Raising a lower bound with T1 and T2 operators, a few at a time: one N–O π bond and one Si–N σ bond of the molecule O=N[SiH3] with its N–Si bond stretched to 2.95 Å

The molecule H₃NOSi (SMILES O=N[SiH3]), with its N–Si bond stretched from 1.74 to 2.95 Å. Bond lengths in Å: O–N 1.21. We keep 4 electrons in 4 atom-centred combinations of RHF/6-31G* orbitals, and freeze the other 28. They are 1 = pz(O), 2 = pz(N), 3 = p(N→Si), 4 = p(Si→N).

Let a_p and b_p remove an up and a down electron from orbital p, and E_pq = a_p†a_q + b_p†b_q. Then H = Σ h_pq E_pq + ½ Σ (pq|rs) (E_pq E_rs − δ_qr E_ps) is defined by these rounded integrals, with h_pq = h_qp and (pq|rs) = (qp|rs) = (rs|pq). Any others are set to zero. That can drop small repulsion integrals, apart from their mean field, which we add to h. With that and the rounding, this H is only a model of the active space. Energies are in millihartree.
h11 = −1707, h22 = −1812, h33 = −1756, h44 = −974, h12 = −149, h34 = −86
(11|11) = 811, (11|22) = 390, (11|33) = 372, (11|44) = 198, (22|22) = 744, (22|33) = 635, (22|44) = 223, (33|33) = 686, (33|44) = 244, (44|44) = 364
(12|12) = 6, (13|13) = 2, (14|14) = 3, (23|23) = 38, (34|34) = 7
(11|12) = −11, (11|34) = −19, (22|12) = −10, (22|34) = −5, (33|12) = −10, (44|12) = −2, (44|34) = 8
(12|34) = 2, (13|14) = −2, (13|23) = −2

E₀ is the lowest energy of this finite-basis H for 4 electrons with total spin 0. ⟨H⟩ is linear in the moments γ_pq = ⟨E_pq⟩ and Γ(pq|rs) = ⟨E_pq E_rs⟩ − δ_qr γ_ps, the spin-free one- and two-electron reduced density matrices (RDMs). As H is real, we can take the state to be real, with γ_pq = γ_qp and Γ(pq|rs) = Γ(rs|pq) = Γ(qp|sr). Minimizing ⟨H⟩ over all values of the moments that meet a chosen set of necessary conditions is a semidefinite program, and gives a lower bound (the variational 2-RDM method, or bootstrap).

Our operators are the excitations E_pq, the triplet excitations M_pq = √6 b_p†a_q, the singlet pairs S_pq = b_q a_p + b_p a_q, the triplet pairs T_pq = √6 a_q a_p, the hole pairs S† and T†, and c_p = √2 a_p and c†. The square roots only clear fractions. Averaging a state over all directions of its spin leaves γ and Γ unchanged, so we always do so, for trial states too. Then γ and Γ determine the averages of our operators' products, through ⟨a_p†a_q⟩ = γ_pq/2, ⟨a_p†b_r†b_s a_q⟩ = [2Γ(pq|rs) + Γ(ps|rq)]/6 and ⟨a_p†a_r†a_s a_q⟩ = [Γ(pq|rs) − Γ(ps|rq)]/6, and the same with a and b exchanged.

The N-representability conditions that we impose are:
- Sum rules, two for the number of electrons and one for the total spin: Σ γ_pp = 4, Σ_r Γ(pq|rr) = 3γ_pq and Σ_r Γ(pr|rq) = 0.
- The square O†O has ⟨O†O⟩ ≥ 0 for every real combination O of the operators in a chosen basis, so that their moment matrix ⟨A†B⟩ is positive semidefinite. It has a block for each type of operator, and the constant 1 counts as type E. Complete blocks give the P (S, T), Q (S†, T†) and G (E, M) conditions.

For a cubic operator O, the three-body terms cancel in the anticommutator {O†, O} = O†O + OO†, which we take as its square. So ⟨{O†, O}⟩ ≥ 0 is one more condition on the same moments (Erdahl). Cubic operators in the basis get blocks of their own, with entries ⟨{A†, B}⟩. The blocks Ec and Ma hold the products E_pq c_r (spin 1/2) and M_pq a_r (spin 3/2), and if complete they give the T2 condition. Sc and Ta hold S_pq c_r (spin 1/2) and T_pq a_r (spin 3/2), and give T1. Not all are independent, as S_pq c_r + S_qr c_p + S_rp c_q = 0. As in the T2′ condition, block Ec can also take linear operators L′ and L″, through ⟨(O + L′)†(O + L′) + (O + L″)(O + L″)†⟩ ≥ 0. We still write this as ⟨{O†, O}⟩, counting L′ and L″ among O's terms and marking them, as in c1′ and c1″.

This H is small enough to diagonalize, so we do that first. To make a trial state, we take the main kets of the exact lowest state, and optimize and round their amplitudes. This trial state, which we don't normalize, gives an upper bound. In its kets, pq creates the singlet pair a_p†b_q† + a_q†b_p†, and pp creates a_p†b_p†.
ψ = 100|12 34⟩ + 75|11 34⟩ + 71|11 33⟩ + 67|12 33⟩ + 42|22 34⟩ + 39|12 44⟩ + 25|11 44⟩ + 24|22 33⟩ + 20|22 44⟩ + 10|14 23⟩ − 5|11 22⟩
Its energy is U ≈ −4524.664, and its correlation energy, counted from the determinant of its most occupied natural orbitals, is 89. The orbitals hold 1.18, 0.82, 1.15 and 0.85 electrons. By the gap we mean U minus the lower bound, and by a gain or loss a rise or fall of the lower bound. We also use E₀ to judge our progress and decide when to stop.

We start with every linear and quadratic operator in the basis. The bound is then −4528.74.

At each step we look for single operators or small groups that would rule out the current minimizer, and shortlist them, mainly by cheap estimates that use ψ. We try each candidate by solving again, and keep the one that raises the bound most per operator. Those that we show or work through are picked afterwards: the winner, and a sample that favours large gains and violations. Choices are made before rounding, and ties or very near ties are broken arbitrarily. Gains, losses and computed bounds follow from the rounded gaps, so a very small gain or loss shows as zero. Moments, matrix entries, weights and other diagnostics are each rounded from unrounded values, so they can disagree in the last digits, or show as zero when small. Numbers are computed in floating point unless they are called proved. Proved bounds are rounded outwards, and the windows between them come from the printed numbers, as do percentages. By the minimizer we mean the optimal moments, taken near their analytic centre if they aren't unique.

The dual solution is a certificate: it writes ⟨H⟩ as the bound plus nonnegative terms, such as weighted squares. A term's slack is its value in ψ, so the slacks add up to the gap and show where the bound, or ψ, falls short. In a tight certificate, an operator's square can therefore have a large weight only if the operator nearly annihilates ψ. A certificate's split into squares isn't unique, so squares that we quote in different places can come from different splits. If a square averages to −v at the minimizer, forcing it up to zero should raise the bound by about kv²/2, where k is its stiffness. A new operator often gains more than that, since it allows other squares too. One extra solve gives the stiffness of every square: 1/k = gᵀ(∇²Φ)⁻¹g, where g is the gradient of that average with respect to the independent moments, and Φ = −μ Σ log det is the interior-point solver's barrier, summed over the blocks and scalar inequalities, at the central path's point with μ = gap/200.

Step 1. The gap is 4.08. We try 22 candidates, and show 9.
(a) The minimizer has Γ(12|43) = 0.617 (0.648 in ψ; coefficient 4 in ⟨H⟩, counting every term with this moment) and Γ(12|44) = 0.712 (0.737 in ψ; coefficient −4 in ⟨H⟩). For A = S23c4, B = S33c1, C = S44c1 and D = S44c2,
⟨{A†, A}⟩ = 4 − 2γ22 − 2γ33 − 2γ44 + 2Γ(22|33) + Γ(22|44) + 2Γ(23|32) + Γ(33|44) = 0.52
⟨{A†, B}⟩ = 2Γ(14|32) = −0.759, ⟨{B†, B}⟩ = 8 − 4γ11 − 8γ33 + 4Γ(11|33) + 4Γ(33|33) = 1.36
⟨{A†, C}⟩ = −2Γ(12|43) − 2Γ(13|42) = −0.563, ⟨{B†, C}⟩ = 4Γ(34|34) = 0.833, ⟨{C†, C}⟩ = 8 − 4γ11 − 8γ44 + 4Γ(11|44) + 4Γ(44|44) = 0.76
⟨{A†, D}⟩ = 2γ34 − 2Γ(22|34) − 2Γ(23|42) − 2Γ(34|44) = 0.403, ⟨{B†, D}⟩ = 0, ⟨{C†, D}⟩ = −4γ12 + 4Γ(12|44) = −0.59, ⟨{D†, D}⟩ = 8 − 4γ22 − 8γ44 + 4Γ(22|44) + 4Γ(44|44) = 1.36
So O = A + B − 0.8C − 0.6D has ⟨{O†, O}⟩ = −0.14, against 0.029 in ψ.
Adding S23c4, S33c1, S44c1 and S44c2 would give the enlarged matrix the lowest eigenvalue −0.050, whose eigenvector's square has stiffness 1000, which suggests a gain of 1.3. They gain 1.50.
(b) The minimizer has Γ(14|41) = −0.583 (−0.560 in ψ; coefficient 3 in ⟨H⟩) and Γ(11|44) = 0.953 (0.966 in ψ). For A = S13c4 and B = S34c1,
⟨{A†, A}⟩ = 4 − 2γ11 − 2γ33 − 2γ44 + 2Γ(11|33) + Γ(11|44) + 2Γ(13|31) + Γ(33|44) = 0.957
⟨{A†, B}⟩ = −2 + γ11 + γ33 + γ44 − Γ(11|33) − Γ(13|31) + Γ(14|41) − Γ(33|44) − Γ(34|43) = −1.6840, ⟨{B†, B}⟩ = 4 − 2γ11 − 2γ33 − 2γ44 + Γ(11|33) + Γ(11|44) + 2Γ(33|44) + 2Γ(34|43) = 2.934
So O = A + 0.6B has ⟨{O†, O}⟩ = −0.0076, against 0.0094 in ψ.
Adding S13c4 and S34c1 would give eigenvalue −0.0076 and stiffness 15000, so we expect 0.43. They gain 0.36, though neither helps alone.
(c) The minimizer has Γ(12|21) = 0.692 (0.684 in ψ; coefficient 6 in ⟨H⟩) and Γ(13|31) = −0.593 (−0.608 in ψ; coefficient 2 in ⟨H⟩). For A = M11a2 and B = M32a3,
⟨{A†, A}⟩ = 3γ11 − 3Γ(11|11) − Γ(11|22) − 2Γ(12|21) = 0.008
⟨{A†, B}⟩ = Γ(11|33) + 2Γ(13|31) = 0.221, ⟨{B†, B}⟩ = 3γ33 − Γ(22|33) − 2Γ(23|32) − 3Γ(33|33) = 2.42
So O = A − 0.1B has ⟨{O†, O}⟩ = −0.012, against 0.0063 in ψ.
Adding M11a2 and M32a3 would give eigenvalue −0.012 and stiffness 6000, so we expect 0.43. They gain 0.36, though neither helps alone.
Gains from other candidates: E31c2, E32c1, E41c1 and E41c2 → 0.86; M21a2, M31a3, M32a4 and M41a3 → 0.83; M22a3 and M43a4 → 0.34; M32a3 and M42a4 → 0.36; S11c3, S11c4, S22c4 and S23c1 → 1.16; S12c4 and S24c1 → 0.34.
We keep S23c4, S33c1, S44c1 and S44c2. To see why S23c4 and S33c1 go together, note that S23c4|12 34⟩ = −0.5 S33c1|11 33⟩ and S23c4|14 23⟩ = S33c1|11 33⟩. In ψ, |12 34⟩, |14 23⟩ and |11 33⟩ have amplitudes 100, 10 and 71, so they cancel in S23c4 + 0.56 S33c1. Its square averages to 0.15 in ψ, against 0.58 for S23c4 alone. The new certificate has S33c1 in the square of S23c4 + 0.9 S33c1 − 0.58 S44c1 − 0.54 S44c2, with weight 20.

Step 2. The gap is 2.581. We try 22 candidates, and show 10.
Terms with most slack, taking at most one from each block: the square of E23 − 0.69 E41 + 0.68 E13 − 0.62 E24 + … with weight 16 has 0.7; the square of S23c4 + 0.9 S33c1 − 0.58 S44c1 − 0.54 S44c2 with weight 20 has 0.38.
(a) The minimizer has Γ(23|32) = −0.552 (−0.533 in ψ; coefficient 38 in ⟨H⟩) and Γ(22|33) = 0.905 (0.912 in ψ). For A = S23c4 and B = S24c3,
⟨{A†, A}⟩ = 4 − 2γ22 − 2γ33 − 2γ44 + 2Γ(22|33) + Γ(22|44) + 2Γ(23|32) + Γ(33|44) = 0.532
⟨{A†, B}⟩ = −2 + γ22 + γ33 + γ44 − Γ(22|33) − Γ(22|44) − Γ(23|32) − Γ(24|42) + Γ(34|43) = 0.724, ⟨{B†, B}⟩ = 4 − 2γ22 − 2γ33 − 2γ44 + Γ(22|33) + 2Γ(22|44) + 2Γ(24|42) + Γ(33|44) = 0.936
So O = A − 0.8B has ⟨{O†, O}⟩ = −0.027, against 0.012 in ψ.
Adding S24c3 would give eigenvalue −0.028 and stiffness 1500, so we expect 0.59. It gains 0.322.
(b) The minimizer has Γ(23|32) = −0.552 (−0.533 in ψ; coefficient 38 in ⟨H⟩) and Γ(22|33) = 0.905 (0.912 in ψ). For A = S23c4, B = S34c2 and C = S44c1,
⟨{A†, A}⟩ = 4 − 2γ22 − 2γ33 − 2γ44 + 2Γ(22|33) + Γ(22|44) + 2Γ(23|32) + Γ(33|44) = 0.532
⟨{A†, B}⟩ = −2 + γ22 + γ33 + γ44 − Γ(22|33) − Γ(23|32) + Γ(24|42) − Γ(33|44) − Γ(34|43) = −1.255, ⟨{B†, B}⟩ = 4 − 2γ22 − 2γ33 − 2γ44 + Γ(22|33) + Γ(22|44) + 2Γ(33|44) + 2Γ(34|43) = 2.92
⟨{A†, C}⟩ = −2Γ(12|43) − 2Γ(13|42) = −0.592, ⟨{B†, C}⟩ = 2Γ(12|43) = 1.28, ⟨{C†, C}⟩ = 8 − 4γ11 − 8γ44 + 4Γ(11|44) + 4Γ(44|44) = 0.80
So O = A + 0.35B + 0.2C has ⟨{O†, O}⟩ = −0.014, against 0.0016 in ψ.
Adding S34c2 would give eigenvalue −0.014 and stiffness 5400, so we expect 0.53. It gains 0.322.
Gains from other candidates: M11a4 and M33a4 → 0.244; M13a4 → 0.037; M41a2 → 0.192; S11c2 → 0.284; S11c4, S13c2 and S23c1 → 0.351; S13c4 → 0.015; S22c1 → 0.096; S44c3 → 0.192.
We keep S24c3, which takes three electrons from pz(N), p(N→Si) and p(Si→N). Note that (S23c4)†|12 34⟩ = (S24c3)†|12 34⟩ and (S23c4)†|14 23⟩ = −2 (S24c3)†|12 34⟩. In ψ, |12 34⟩ and |14 23⟩ have amplitudes 100 and 10, so they cancel in the adjoint of S23c4 − 0.8 S24c3. Its square averages to 0.012 in ψ, against 0.58 for S23c4 alone. The new certificate has S24c3 in the square of S23c4 − 0.61 S24c3 + 0.18 S44c1 + …, with weight 13, and its cross terms with S24c3 supply 16 of the coefficient 38 of Γ(23|32) in ⟨H⟩.

Step 3. The gap is 2.259. We try 22 candidates, and show 11.
(a) The minimizer has Γ(12|44) = 0.726 (0.737 in ψ; coefficient −4 in ⟨H⟩) and Γ(12|33) = 0.996 (1.001 in ψ; coefficient −20 in ⟨H⟩). For A = M13a4, B = M23a4 and C = M32a4,
⟨{A†, A}⟩ = 3γ11 − 2Γ(11|33) − 2Γ(11|44) − Γ(13|31) − Γ(14|41) + Γ(33|44) − Γ(34|43) = 0.001
⟨{A†, B}⟩ = 3γ12 − 2Γ(12|33) − 2Γ(12|44) − Γ(13|32) − Γ(14|42) = 0.007, ⟨{B†, B}⟩ = 3γ22 − 2Γ(22|33) − 2Γ(22|44) − Γ(23|32) − Γ(24|42) + Γ(33|44) − Γ(34|43) = 0.001
⟨{A†, C}⟩ = −3Γ(13|23) = −0.06, ⟨{B†, C}⟩ = −3Γ(23|23) = 0.08, ⟨{C†, C}⟩ = 3γ33 − 2Γ(22|33) + Γ(22|44) − Γ(23|32) − Γ(24|42) − 2Γ(33|44) − Γ(34|43) = 1.01
So O = A − B + 0.1C has ⟨{O†, O}⟩ = −0.030, against 0.0023 in ψ.
Adding M13a4, M23a4 and M32a4 would give eigenvalue −0.016 and stiffness 3300, so we expect 0.42. They gain 0.381, though none of them helps alone.
(b) The minimizer has γ22 = 0.827 (0.823 in ψ) and Γ(14|23) = 0.034 (0.011 in ψ; coefficient 0 in ⟨H⟩). For A = S22c1, B = S23c4 and C = S44c2,
⟨{A†, A}⟩ = 8 − 4γ11 − 8γ22 + 4Γ(11|22) + 4Γ(22|22) = 0.002
⟨{A†, B}⟩ = 2Γ(14|23) = 0.067, ⟨{B†, B}⟩ = 4 − 2γ22 − 2γ33 − 2γ44 + 2Γ(22|33) + Γ(22|44) + 2Γ(23|32) + Γ(33|44) = 0.55
⟨{A†, C}⟩ = −4Γ(14|24) = −0.051, ⟨{B†, C}⟩ = 2γ34 − 2Γ(22|34) − 2Γ(23|42) − 2Γ(34|44) = 0.39, ⟨{C†, C}⟩ = 8 − 4γ22 − 8γ44 + 4Γ(22|44) + 4Γ(44|44) = 1.34
So O = A − 0.2B + 0.1C has ⟨{O†, O}⟩ = −0.015, against 0.010 in ψ.
Adding S22c1 would give eigenvalue −0.020 and stiffness 710, so we expect 0.14. It gains 0.233.
(c) The minimizer has γ44 = 0.841 (0.849 in ψ) and Γ(24|42) = −0.265 (−0.280 in ψ; coefficient 0 in ⟨H⟩). For A = M41a2,
⟨{A†, A}⟩ = 3γ44 + Γ(11|22) − 2Γ(11|44) − Γ(12|21) − Γ(14|41) − 2Γ(22|44) − Γ(24|42) = −0.00069
So O = A has ⟨{O†, O}⟩ = −0.00069, against 0.0021 in ψ.
Adding M41a2 would give eigenvalue −0.00069 and stiffness 21000, so we expect 0.005. It gains 0.009.
Gains from other candidates: M11a3 and M41a2 → 0.141; M13a4 and M23a4 → 0.095; M21a3 and M41a2 → 0.115; M22a3 and M41a2 → 0.135; M23a4 and M32a4 → 0.095; S13c4 → 0.170; S33c2 → 0.302; S34c1 → 0.166.
We keep S33c2, which takes three electrons from pz(N) and p(N→Si). The new certificate has S33c2 in the square of S44c1 − 0.93 S33c1 + 0.9 S44c2 − 0.42 S33c2 + …, with weight 12.

Step 4. The gap is 1.957. We try 22 candidates, and show 7.
Slack in each block or other part of the certificate, leaving out any that rounds to zero: E 1.13, M 0.05, S 0.06, S† 0.32, T 0.12, T† 0.12, Sc 0.16.
The minimizer has γ22 = 0.827 (0.823 in ψ) and Γ(14|23) = 0.035 (0.011 in ψ; coefficient 0 in ⟨H⟩). For A = S22c1, B = S23c4 and C = S44c1,
⟨{A†, A}⟩ = 8 − 4γ11 − 8γ22 + 4Γ(11|22) + 4Γ(22|22) = 0.002
⟨{A†, B}⟩ = 2Γ(14|23) = 0.071, ⟨{B†, B}⟩ = 4 − 2γ22 − 2γ33 − 2γ44 + 2Γ(22|33) + Γ(22|44) + 2Γ(23|32) + Γ(33|44) = 0.54
⟨{A†, C}⟩ = 4Γ(24|24) = −0.030, ⟨{B†, C}⟩ = −2Γ(12|43) − 2Γ(13|42) = −0.57, ⟨{C†, C}⟩ = 8 − 4γ11 − 8γ44 + 4Γ(11|44) + 4Γ(44|44) = 0.80
So O = A − 0.3B − 0.2C has ⟨{O†, O}⟩ = −0.016, against 0.0072 in ψ.
Adding S22c1 would give eigenvalue −0.023 and stiffness 910, so we expect 0.24. It gains 0.302.
Other candidates:
add | lowest eigenvector of the enlarged matrix | eigenvalue −v | eigenvector's square in ψ | k | kv²/2 | gain
M13a4, M23a4, M32a4 | 0.7 M23a4 − 0.7 M13a4 − 0.1 M32a4 | −0.018 | 0.0031 | 2900 | 0.47 | 0.307
M31a2, M41a2 | 0.8 M41a2 + 0.6 M31a2 | −0.011 | 0.0021 | 5300 | 0.32 | 0.262
M41a2 | M41a2 | −0.0028 | 0.0021 | 13000 | 0.051 | 0.041
S11c2 | 0.9 S11c2 + 0.3 S44c2 + 0.3 S44c1 − 0.3 S33c2 + … | −0.013 | 0.0023 | 600 | 0.051 | 0.226
S13c4 | 0.5 S44c2 − 0.5 S24c3 + 0.5 S23c4 + 0.2 S13c4 + … | −0.0066 | 0.0028 | 5400 | 0.12 | 0.156
S22c3, S33c4, S44c3 | 0.7 S44c3 − 0.7 S33c4 + 0.09 S22c3 | −0.021 | 0.0033 | 3000 | 0.66 | 0.567
We keep S22c1, which takes three electrons from pz(O) and pz(N). The new certificate has S22c1 in the square of S22c1 − 0.21 S23c4 − 0.15 S44c1 + 0.07 S33c1 + …, with weight 26, and its cross terms with S22c1 supply 15 of the coefficient 38 of Γ(23|23) in ⟨H⟩.

Step 5. The gap is 1.655. We try 22 candidates, and show 10.
(a) The minimizer has γ22 = 0.828 (0.823 in ψ) and γ12 = 0.863 (0.869 in ψ; coefficient −298 in ⟨H⟩). For A = S11c2 and B = S22c1,
⟨{A†, A}⟩ = 8 − 8γ11 − 4γ22 + 4Γ(11|11) + 4Γ(11|22) = 0.003
⟨{A†, B}⟩ = 4γ12 − 4Γ(11|12) − 4Γ(12|22) = −0.017, ⟨{B†, B}⟩ = 8 − 4γ11 − 8γ22 + 4Γ(11|22) + 4Γ(22|22) = 0.006
So O = A + 0.9B has ⟨{O†, O}⟩ = −0.023, against 0.0052 in ψ.
Adding S11c2 would give eigenvalue −0.021 and stiffness 780, so we expect 0.17. It gains 0.228.
(b) The minimizer has Γ(22|44) = 0.747 (0.732 in ψ) and Γ(11|34) = 0.995 (0.989 in ψ; coefficient −38 in ⟨H⟩). For A = M41a2 and B = M31a2,
⟨{A†, A}⟩ = 3γ44 + Γ(11|22) − 2Γ(11|44) − Γ(12|21) − Γ(14|41) − 2Γ(22|44) − Γ(24|42) = −0.004
⟨{A†, B}⟩ = 3γ34 − 2Γ(11|34) − Γ(13|41) − 2Γ(22|34) − Γ(23|42) = −0.014, ⟨{B†, B}⟩ = 3γ33 + Γ(11|22) − 2Γ(11|33) − Γ(12|21) − Γ(13|31) − 2Γ(22|33) − Γ(23|32) = 0.010
So O = A + 0.6B has ⟨{O†, O}⟩ = −0.017, against 0.0029 in ψ.
Adding M31a2 and M41a2 would give eigenvalue −0.013 and stiffness 5800, so we expect 0.49. They gain 0.315, and separately they gain 0.000 and 0.080.
(c) The minimizer has Γ(22|44) = 0.747 (0.732 in ψ) and Γ(24|42) = −0.268 (−0.280 in ψ; coefficient 0 in ⟨H⟩). For A = M41a2,
⟨{A†, A}⟩ = 3γ44 + Γ(11|22) − 2Γ(11|44) − Γ(12|21) − Γ(14|41) − 2Γ(22|44) − Γ(24|42) = −0.0038
So O = A has ⟨{O†, O}⟩ = −0.0038, against 0.0021 in ψ.
Adding M41a2 would give eigenvalue −0.0038 and stiffness 23000, so we expect 0.17. It gains 0.080.
Gains from other candidates: M11a4, M33a4 and M43a4 → 0.193; M22a4, M33a4 and M43a4 → 0.193; S11c4, S13c2 and S23c1 → 0.086; S13c4 → 0.214; S14c3 → 0.044; S24c1, S33c4 and S44c3 → 0.475; S33c4 and S44c3 → 0.315.
We keep S11c2, which takes three electrons from pz(O) and pz(N). The new certificate has S11c2 in the square of S11c2 + 0.54 S23c4 + 0.35 S22c1 − 0.31 S24c3 + …, with weight 33.

Step 6. The gap is 1.427. We try 22 candidates, and show 7.
Slack by part: E 0.66, M 0.09, S 0.27, S† 0.19, T 0.06, T† 0.05, Sc 0.11.
Terms with most slack: the square of E22 + 0.42 E12 + 0.39 E33 − 1.37 + … with weight 298 has 0.66; the square of S14 + S23 − 0.82 S24 − 0.75 S13 with weight 7.8 has 0.22.
(a) The minimizer has Γ(11|34) = 0.998 (0.989 in ψ; coefficient −38 in ⟨H⟩) and Γ(22|44) = 0.744 (0.732 in ψ). For A = M41a2 and B = M31a2,
⟨{A†, A}⟩ = 3γ44 + Γ(11|22) − 2Γ(11|44) − Γ(12|21) − Γ(14|41) − 2Γ(22|44) − Γ(24|42) = −0.002
⟨{A†, B}⟩ = 3γ34 − 2Γ(11|34) − Γ(13|41) − 2Γ(22|34) − Γ(23|42) = −0.011, ⟨{B†, B}⟩ = 3γ33 + Γ(11|22) − 2Γ(11|33) − Γ(12|21) − Γ(13|31) − 2Γ(22|33) − Γ(23|32) = 0.007
So O = A + 0.7B has ⟨{O†, O}⟩ = −0.014, against 0.0032 in ψ.
Adding M31a2 and M41a2 would give eigenvalue −0.0086 and stiffness 5000, so we expect 0.18. They gain 0.180, and separately they gain 0.000 and 0.007.
(b) The minimizer has γ22 = 0.827 (0.823 in ψ) and Γ(14|23) = 0.019 (0.011 in ψ; coefficient 0 in ⟨H⟩). For A = S11c2, B = S44c1, C = S14c3 and D = S33c1,
⟨{A†, A}⟩ = 8 − 8γ11 − 4γ22 + 4Γ(11|11) + 4Γ(11|22) = 0.0024
⟨{A†, B}⟩ = −4Γ(14|24) = −0.0173, ⟨{B†, B}⟩ = 8 − 4γ11 − 8γ44 + 4Γ(11|44) + 4Γ(44|44) = 0.799
⟨{A†, C}⟩ = 2Γ(14|23) = 0.0371, ⟨{B†, C}⟩ = 2γ34 + 2Γ(13|41) − 2Γ(34|44) = 0.079, ⟨{C†, C}⟩ = 4 − 2γ11 − 2γ33 − 2γ44 + Γ(11|33) + 2Γ(11|44) + 2Γ(14|41) + Γ(33|44) = 0.562
⟨{A†, D}⟩ = −4Γ(13|23) = −0.0374, ⟨{B†, D}⟩ = 4Γ(34|34) = 0.844, ⟨{C†, D}⟩ = 2γ34 − 2Γ(11|34) − 2Γ(13|41) − 2Γ(33|34) = −0.401, ⟨{D†, D}⟩ = 8 − 4γ11 − 8γ33 + 4Γ(11|33) + 4Γ(33|33) = 1.352
So O = A + 0.34B − 0.3C − 0.3D has ⟨{O†, O}⟩ = −0.0050, against 0.0023 in ψ.
Adding S14c3 would give eigenvalue −0.012 and stiffness 2300, so we expect 0.17. It gains 0.224.
Gains from other candidates: M11a3 and M41a2 → 0.032; M21a3 and M41a2 → 0.020; S11c4, S12c3 and S13c2 → 0.040; S34c1 → 0.058; S44c3 → 0.007.
We keep S14c3, which takes three electrons from pz(O), p(N→Si) and p(Si→N).

Step 7. The gap is 1.203. We try 19 candidates, and show 8.
The off-diagonal moments that lower the minimizer's energy most, relative to ψ, are Γ(11|34) = 0.998 (0.989 in ψ; coefficient −38 in ⟨H⟩), Γ(23|23) = −0.014 (−0.010 in ψ; coefficient 38 in ⟨H⟩) and Γ(12|43) = 0.617 (0.648 in ψ; coefficient 4 in ⟨H⟩).
add | eigenvector | −v | in ψ | k | kv²/2 | gain
M11a3, M41a2 | M41a2 + 0.03 M11a3 | −0.0049 | 0.0016 | 8500 | 0.10 | 0.066
M11a4, M12a3, M12a4, M21a4, M22a3 | 0.7 M12a4 + 0.6 M21a4 + 0.2 M12a3 + 0.2 M11a4 + … | −0.020 | 0.0023 | 2000 | 0.40 | 0.456
M12a3, M12a4, M21a4, M33a4 | 0.8 M33a4 − 0.4 M21a4 − 0.4 M12a4 − 0.2 M12a3 | −0.013 | 0.0050 | 1100 | 0.093 | 0.069
M41a2 | M41a2 | −0.0030 | 0.0021 | 9400 | 0.042 | 0.023
S11c3, S11c4, S12c4, S13c2, S22c3 | 0.7 S11c3 − 0.6 S22c3 + 0.3 S13c2 − 0.2 S11c4 + … | −0.028 | 0.0027 | 930 | 0.36 | 0.332
S13c2, S23c1 | 0.8 S23c1 − 0.6 S13c2 | −0.0028 | 0.0064 | 3000 | 0.012 | 0.008
S13c4 | 0.4 S44c1 + 0.4 S44c2 − 0.4 S14c3 + 0.3 S13c4 + … | −0.0040 | 0.0021 | 5400 | 0.043 | 0.076
S34c1 | 0.5 S14c3 − 0.4 S44c1 − 0.4 S44c2 + 0.2 S34c1 + … | −0.0031 | 0.0017 | 10000 | 0.048 | 0.076
We keep M11a4, M12a3, M12a4, M21a4 and M22a3.

Step 8. The gap is 0.747. We try 11 candidates, and show 6.
Terms with most slack: the square of S23 + 0.89 S14 − 0.8 S24 − 0.71 S13 with weight 8.8 has 0.21; the square of E22 + 0.78 E33 + 0.38 E12 − 1.73 + … with weight 156 has 0.20.
add | eigenvector | −v | in ψ | k | kv²/2 | gain
M22a4 | 0.6 M22a4 − 0.6 M12a4 − 0.5 M21a4 + 0.4 M11a4 + … | −0.0065 | 0.00035 | 3600 | 0.076 | 0.064
M31a2 | 0.6 M31a2 + 0.6 M12a4 + 0.5 M21a4 + 0.2 M11a4 + … | −0.0012 | 0.00044 | 3500 | 0.003 | 0.004
M33a4 | 0.7 M33a4 + 0.5 M12a4 + 0.4 M21a4 + 0.2 M11a4 + … | −0.0074 | 0.00039 | 2900 | 0.079 | 0.064
M41a2 | M41a2 − 0.2 M12a4 − 0.1 M21a4 − 0.07 M22a3 + … | −0.00058 | 0.00026 | 11000 | 0.002 | 0.003
S13c4 | 0.6 S14c3 + 0.5 S33c1 − 0.4 S44c1 − 0.3 S13c4 + … | −0.00047 | 0.00066 | 18000 | 0.002 | 0.007
S34c1 | 0.7 S14c3 + 0.4 S33c1 − 0.4 S44c1 + 0.2 S34c1 + … | −0.00033 | 0.00059 | 36000 | 0.002 | 0.007
We keep M22a4, which takes two electrons from pz(N) and p(Si→N) and puts one into pz(N). Note that (M22a4)†|12 34⟩ = −(M11a4)†|12 34⟩ and (M22a4)†|14 23⟩ = (M11a4)†|12 34⟩. In ψ, |12 34⟩ and |14 23⟩ have amplitudes 100 and 10, so they cancel in the adjoint of M22a4 + 0.9 M11a4. Its square averages to 0.005 in ψ, against 1.9 for M22a4 alone. The new certificate has M22a4 in the square of M22a4 + 0.82 M11a4 − 0.19 M12a4 − 0.16 M21a4 + …, with weight 26.

Step 9. The gap is 0.683. We try 15 candidates, and show 8.
Slack by part: E 0.20, M 0.02, S 0.06, S† 0.31, Ma 0.04, Sc 0.05.
add | eigenvector | −v | in ψ | k | kv²/2 | gain
M21a3 | 0.6 M21a3 + 0.5 M12a3 − 0.4 M22a4 + 0.4 M12a4 + … | −0.00042 | 0.00060 | 89000 | 0.008 | 0.020
M11a3 | 0.7 M11a3 + 0.5 M22a3 + 0.3 M22a4 − 0.3 M12a4 + … | −0.00047 | 0.00015 | 61000 | 0.007 | 0.020
M11a3, M21a3, M43a4 | 0.7 M43a4 + 0.5 M11a3 + 0.4 M21a3 + 0.3 M12a3 + … | −0.0014 | 0.00031 | 4100 | 0.004 | 0.021
M11a3, M33a4, M43a4 | 0.7 M43a4 + 0.4 M11a3 − 0.3 M33a4 + 0.3 M22a3 + … | −0.0013 | 0.00015 | 6500 | 0.005 | 0.020
M11a3, M43a4 | 0.7 M43a4 + 0.5 M11a3 + 0.3 M22a3 + 0.3 M22a4 + … | −0.0011 | 0.00015 | 10000 | 0.006 | 0.020
M43a4 | 0.9 M43a4 + 0.3 M22a4 + 0.2 M11a4 − 0.2 M12a4 + … | −0.00068 | 0.00011 | 28000 | 0.006 | 0.020
S13c4 | 0.7 S14c3 − 0.4 S13c4 − 0.4 S23c4 + 0.3 S24c3 + … | −0.00092 | 0.00014 | 4900 | 0.002 | 0.015
S34c1 | 0.7 S14c3 − 0.4 S23c4 + 0.3 S24c3 + 0.3 S34c1 + … | −0.00058 | 0.00010 | 12000 | 0.002 | 0.015
We keep M21a3, which takes two electrons from pz(O) and p(N→Si) and puts one into pz(N). Note that M21a3|11 33⟩ = M22a4|12 34⟩. These kets have amplitudes 71 and 100 in ψ, so they cancel in M21a3 − 0.71 M22a4. Its square averages to 0.36 in ψ, against 1.1 for M21a3 alone. The new certificate has M21a3 in the square of M22a4 − 0.72 M21a3 + 0.65 M11a4 + 0.12 M22a3 + …, with weight 33, and its cross terms with M21a3 supply −5.7 of the coefficient −20 of Γ(12|33) in ⟨H⟩.

Step 10. The gap is 0.663. We try 8 candidates, and show 3.
Gains from some candidates: M31a2 → 0.005; M41a2 → 0.005; S13c4 → 0.001.
A larger group can help where its members can't. So when progress is slow, we may also add many of a block's operators at once, and repeatedly drop those that the certificate needs least. Of the groups along the way that are small enough for one step (never over 14) and keep over 15% of the gain that the pruning starts with, we take the one that gains most per operator. Blocks that are hardly violated or lack fewer than four operators are left out. A dash means that the operators added gain too little to be worth pruning, or that pruning left no such group. In block Ec the pruning starts from only 64 of the missing operators.
block | lowest eigenvalue if complete | missing operators | gain from all | group left by pruning | its gain | per operator
Ec | −0.018 | 72 | 0.517 | E12c3, E12c4, E13c2, E21c4, E22c3, E24c1, E32c2, E34c4, E43c3, E44c3, c4′, c3″, c4″ | 0.237 | 0.018
Ma | −0.00093 | 17 | 0.017 | M41a2, M43a4 | 0.009 | 0.0045
Sc | −0.0012 | 15 | 0.017 | S11c3, S11c4, S13c2, S14c2, S22c3, S22c4, S23c1, S24c1, S33c4, S34c1, S44c3 | 0.017 | 0.0015
We keep E12c3, E12c4, E13c2, E21c4, E22c3, E24c1, E32c2, E34c4, E43c3, E44c3, c4′, c3″ and c4″.

Step 11. The gap is 0.426. We try 35 candidates, and show 9.
Slack by part: E 0.169, M 0.002, S 0.005, S† 0.064, Ec 0.114, Ma 0.010, Sc 0.062.
Terms with most slack: the square of E22 + 0.83 E33 + 0.43 E12 − 1.65 + … with weight 118 has 0.17; the square of c4″ + 0.72 c3″ − 0.61 E34c4 + 0.47 c4′ + … with weight 42 has 0.11; the square of S11† + 0.85 S12† + 0.51 S22† + 0.05 S33† + … with weight 84 has 0.06.
add | eigenvector | −v | in ψ | k | kv²/2 | gain
E14c1 | 0.6 c4″ + 0.5 c3″ − 0.4 E34c4 − 0.012 E14c1 + … | −0.000053 | 0.0010 | 3300000 | 0.005 | 0.005
E21c3 | 0.6 c4″ + 0.5 c3″ − 0.4 E34c4 + 0.008 E21c3 + … | −0.000095 | 0.0010 | 1800000 | 0.008 | 0.008
E21c3, E33c4 | 0.6 c3″ + 0.4 E44c3 + 0.4 E33c4 + 0.4 c4″ + … | −0.0011 | 0.0015 | 130000 | 0.079 | 0.059
E21c3, E33c4, E34c3 | 0.7 c3″ + 0.4 E33c4 + 0.4 E44c3 − 0.3 E34c4 + … | −0.0014 | 0.0015 | 84000 | 0.082 | 0.070
E24c2 | 0.6 c4″ + 0.5 c3″ − 0.4 E34c4 + 0.012 E24c2 + … | −0.000087 | 0.0010 | 3300000 | 0.012 | 0.009
E33c3 | 0.6 c3″ + 0.6 c4″ + 0.3 c4′ − 0.2 E33c3 + … | −0.00019 | 0.00069 | 990000 | 0.018 | 0.022
E43c4 | 0.6 c4″ + 0.6 c3″ − 0.3 E34c4 + 0.05 E43c4 + … | −0.000082 | 0.00091 | 3000000 | 0.010 | 0.009
M31a2 | 0.7 M31a2 − 0.5 M21a3 − 0.5 M12a3 + 0.2 M22a3 + … | −0.00022 | 0.000066 | 5300 | <0.001 | 0.001
M41a2 | 0.7 M41a2 + 0.4 M21a3 − 0.3 M12a4 − 0.3 M21a4 + … | −0.00043 | 0.00019 | 3900 | <0.001 | 0.003
We keep E21c3 and E33c4.

Step 12. The gap is 0.367. We try 31 candidates, and show 10.
add | eigenvector | −v | in ψ | k | kv²/2 | gain
E11c3 | 0.6 c3″ + 0.4 E44c3 + 0.4 c4″ − 0.03 E11c3 + … | −0.000016 | 0.0013 | 1200000 | <0.001 | 0.001
E13c1, E14c1, E14c2 | 0.4 c3″ + 0.4 E44c3 + 0.4 c4″ + 0.4 E14c2 + … | −0.00049 | 0.00094 | 260000 | 0.031 | 0.030
E14c1 | 0.6 c3″ + 0.4 c4″ + 0.4 E44c3 − 0.02 E14c1 + … | −0.00010 | 0.0013 | 1300000 | 0.007 | 0.006
E14c2 | 0.6 c3″ + 0.4 E44c3 + 0.4 c4″ + 0.04 E14c2 + … | −0.000075 | 0.0014 | 1200000 | 0.003 | 0.005
E33c3 | 0.7 c3″ + 0.4 c4″ + 0.3 E44c3 − 0.2 E33c3 + … | −0.00011 | 0.0010 | 910000 | 0.006 | 0.009
E34c3 | 0.6 c3″ + 0.4 E33c4 + 0.4 E44c3 − 0.08 E34c3 + … | −0.00019 | 0.0013 | 1000000 | 0.018 | 0.011
E41c1 | 0.6 c3″ + 0.4 E44c3 + 0.4 E33c4 − 0.01 E41c1 + … | −0.000034 | 0.0014 | 1400000 | 0.001 | 0.002
M31a2 | 0.7 M31a2 + 0.4 M12a4 + 0.4 M21a4 − 0.3 M21a3 + … | −0.00020 | 0.00019 | 6700 | <0.001 | 0.001
M41a2 | 0.7 M41a2 + 0.4 M21a3 + 0.4 M12a3 − 0.2 M21a4 + … | −0.00062 | 0.00017 | 4700 | 0.001 | 0.005
S34c1 | 0.5 S22c1 + 0.5 S14c3 − 0.3 S44c2 + 0.2 S34c1 + … | −0.000071 | 0.00081 | 59000 | <0.001 | 0.001
We keep E34c3, which takes two electrons from p(N→Si) and p(Si→N) and puts one into p(N→Si).

Step 13. The gap is 0.356. We try 32 candidates, and show 7.
add | eigenvector | −v | in ψ | k | kv²/2 | gain
E13c1, E14c1, E14c2 | 0.5 E44c3 + 0.4 c3″ + 0.4 E14c2 + 0.4 E33c4 + … | −0.00037 | 0.00091 | 250000 | 0.017 | 0.020
E33c3 | 0.8 c3″ + 0.3 c4″ + 0.2 E33c4 − 0.2 E33c3 + … | −0.00012 | 0.00087 | 860000 | 0.006 | 0.009
E41c1 | 0.6 c3″ + 0.4 E33c4 + 0.4 E44c3 − 0.007 E41c1 + … | −0.000017 | 0.0013 | 1400000 | <0.001 | 0.001
M31a2 | 0.7 M31a2 + 0.4 M12a4 − 0.4 M21a3 + 0.4 M21a4 + … | −0.00020 | 0.00018 | 7500 | <0.001 | 0.000
M41a2 | 0.7 M41a2 + 0.4 M21a3 + 0.3 M12a3 − 0.3 M21a4 + … | −0.00063 | 0.00017 | 5200 | 0.001 | 0.005
S13c4 | 0.5 S22c1 − 0.4 S44c2 + 0.3 S33c2 − 0.3 S13c4 + … | −0.000087 | 0.0010 | 41000 | <0.001 | 0.001
S34c1 | 0.5 S22c1 + 0.5 S14c3 − 0.4 S44c2 + 0.2 S34c1 + … | −0.000070 | 0.00082 | 65000 | <0.001 | 0.001
We keep E33c3, which takes two electrons from p(N→Si) and puts one into p(N→Si). The new certificate has E33c3 in the square of c3″ + 0.42 c4″ − 0.32 E43c3 − 0.27 E33c3 + …, with weight 54.

Step 14. The gap is 0.347. We try 29 candidates, and show 6.
Gains from some candidates: E13c1, E14c1 and E14c2 → 0.013; E13c1, E14c2 and E42c2 → 0.009; E14c1 → 0.002; E44c4 → 0.002; M41a2 → 0.005; S34c1 → 0.001.
We again try pruning whole blocks.
block | lowest eigenvalue if complete | missing operators | gain from all | group left by pruning | its gain | per operator
Ec | −0.010 | 55 | 0.201 | – | – | –
Ma | −0.00073 | 17 | 0.025 | M31a2, M41a2 | 0.016 | 0.0080
Sc | −0.0010 | 15 | 0.025 | S11c3, S11c4, S13c2, S14c2, S22c3, S22c4, S23c1, S24c1, S33c4, S34c1, S44c3 | 0.025 | 0.0023
We keep M31a2 and M41a2.

Step 15. The gap is 0.331. We try 27 candidates, and show 8.
add | eigenvector | −v | in ψ | k | kv²/2 | gain
E11c3, E13c1, E14c1, E14c2, E44c4 | 0.4 E14c2 + 0.4 E44c3 − 0.4 E43c3 − 0.4 E44c4 + … | −0.00050 | 0.00082 | 140000 | 0.018 | 0.024
E13c1, E14c1, E14c2 | 0.5 E44c3 + 0.4 E14c2 + 0.4 E33c4 − 0.4 E43c3 + … | −0.00030 | 0.00071 | 190000 | 0.009 | 0.012
E13c1, E41c1 | 0.7 c3″ + 0.3 E44c3 + 0.3 E33c4 + 0.3 c4″ + … | −0.000036 | 0.00077 | 2300000 | 0.001 | 0.002
E23c2 | 0.7 c3″ + 0.3 E44c3 + 0.3 E33c4 + 0.01 E23c2 + … | −0.000024 | 0.00080 | 2400000 | 0.001 | 0.002
E41c1 | 0.7 c3″ + 0.3 c4″ + 0.3 E33c4 − 0.006 E41c1 + … | −0.000014 | 0.00076 | 2700000 | <0.001 | 0.001
M11a3 | 0.6 M11a3 + 0.5 M21a3 + 0.4 M12a3 + 0.3 M22a3 + … | −0.00023 | 0.000090 | 94000 | 0.002 | 0.003
M43a4 | 0.7 M43a4 + 0.5 M21a3 + 0.4 M12a3 − 0.3 M22a3 + … | −0.00025 | 0.000084 | 75000 | 0.002 | 0.003
S34c1 | 0.6 S14c3 + 0.4 S24c3 − 0.4 S23c4 + 0.2 S34c1 + … | −0.00015 | 0.00040 | 110000 | 0.001 | 0.004
We keep E11c3, E13c1, E14c1, E14c2 and E44c4.

Step 16. The gap is 0.307. We try 20 candidates, and show 6.
Slack by part: E 0.149, M 0.005, S 0.009, S† 0.041, Ec 0.073, Ma 0.006, Sc 0.024.
Terms with most slack: the square of E22 + 0.86 E33 + 0.45 E12 − 1.63 + … with weight 100 has 0.15; the square of E44c4 − 0.73 c4″ − 0.67 E44c3 + 0.62 E43c3 + … with weight 27 has 0.07.
add | eigenvector | −v | in ψ | k | kv²/2 | gain
E23c1 | 0.5 E44c4 + 0.4 c3″ − 0.3 E14c2 − 0.3 E23c1 + … | −0.000016 | 0.00024 | 830000 | <0.001 | 0.000
E31c1 | 0.6 E44c4 − 0.5 c4″ − 0.3 E14c2 − 0.03 E31c1 + … | −0.000062 | 0.00053 | 2900000 | 0.006 | 0.008
E41c1 | 0.5 E44c4 − 0.5 c4″ − 0.3 E44c3 + 0.018 E41c1 + … | −0.00011 | 0.00072 | 2100000 | 0.013 | 0.011
E42c2 | 0.5 E44c4 − 0.4 c4″ + 0.3 E43c3 + 0.03 E42c2 + … | −0.00013 | 0.00082 | 1400000 | 0.012 | 0.012
M11a3 | 0.5 M11a3 + 0.4 M21a3 + 0.3 M12a3 + 0.3 M22a3 + … | −0.00014 | 0.000060 | 190000 | 0.002 | 0.002
M43a4 | 0.6 M43a4 + 0.4 M21a3 + 0.3 M12a3 + 0.3 M31a2 + … | −0.00015 | 0.000055 | 170000 | 0.002 | 0.002
We keep E42c2, which takes two electrons from pz(N) and puts one into p(Si→N).

At steps 9, 12 and 15 we also tried adding many operators at once and pruning them, but got no better small group. With 41 operators added, the bound is −4524.959 and the gap is 0.295. We stop here to keep the program small.

To judge what completing one block would gain, we can add up kv²/2 over the negative eigenvectors that it would have at the last minimizer:
block | lowest eigenvalue | Σ kv²/2 | gain
Ec | −0.0086 | 0.20 | 0.150
Ma | −0.00022 | 0.002 | 0.005
Sc | −0.00026 | 0.002 | 0.005
Ta | 0 | 0 | 0.000
Completing every cubic block would leave a gap of 0.144.

To see which of the first 15 choices still matter, we take each out of the final basis in turn:
operators | gain when added | loss if removed now
S23c4, S33c1, S44c1, S44c2 | 1.50 | 0.093
S24c3 | 0.322 | 0.041
S33c2 | 0.302 | 0.006
S22c1 | 0.302 | 0.008
S11c2 | 0.228 | 0.016
S14c3 | 0.224 | 0.001
M11a4, M12a3, M12a4, M21a4, M22a3 | 0.456 | 0.154
M22a4 | 0.064 | 0.020
M21a3 | 0.020 | 0.020
E12c3, E12c4, E13c2, E21c4, E22c3, E24c1, E32c2, E34c4, E43c3, E44c3, c4′, c3″, c4″ | 0.237 | 0.359
E21c3, E33c4 | 0.059 | 0.010
E34c3 | 0.011 | 0.021
E33c3 | 0.009 | 0.003
M31a2, M41a2 | 0.016 | 0.021
E11c3, E13c1, E14c1, E14c2, E44c4 | 0.024 | 0.034

The sum-of-squares certificate for the conditions that we chose, rounded to rational numbers and verified in exact arithmetic, proves E₀ ≥ −4524.960. These are some of its main squares:
weight | operator | slack
88 | S11† + 0.82 S12† + 0.47 S22† + 0.1 S33† + … | 0.038
51 | E44c4 − 0.66 c4″ + 0.44 E43c3 + 0.44 E34c3 + … | 0.072
32 | M22a4 − 0.82 M41a2 + 0.77 M11a4 − 0.48 M21a3 + … | 0.002
22 | S11c2 + 0.45 S22c1 − 0.35 S23c4 + 0.19 S24c3 + … | 0.004
18 | M12a4 + 0.92 M21a4 − 0.78 M31a2 − 0.34 M21a3 + … | 0.002
6.7 | S44c1 + 0.87 S44c2 − 0.85 S33c1 − 0.6 S24c3 + … | 0.014
Note that S44c1|12 44⟩ = S33c1|12 33⟩. These kets have amplitudes 39 and 67 in ψ, so they cancel in S44c1 − 0.58 S33c1. Its square averages to 0.27 in ψ, against 0.83 for S44c1 alone.

With the trial state, we have proved −4524.960 ≤ E₀ ≤ −4524.664, a window of 0.296, or 0.33% of ψ's correlation energy. Our earlier diagonalization gave E₀ ≈ −4524.689, so the lower bound is off by 0.271 and the upper by 0.025.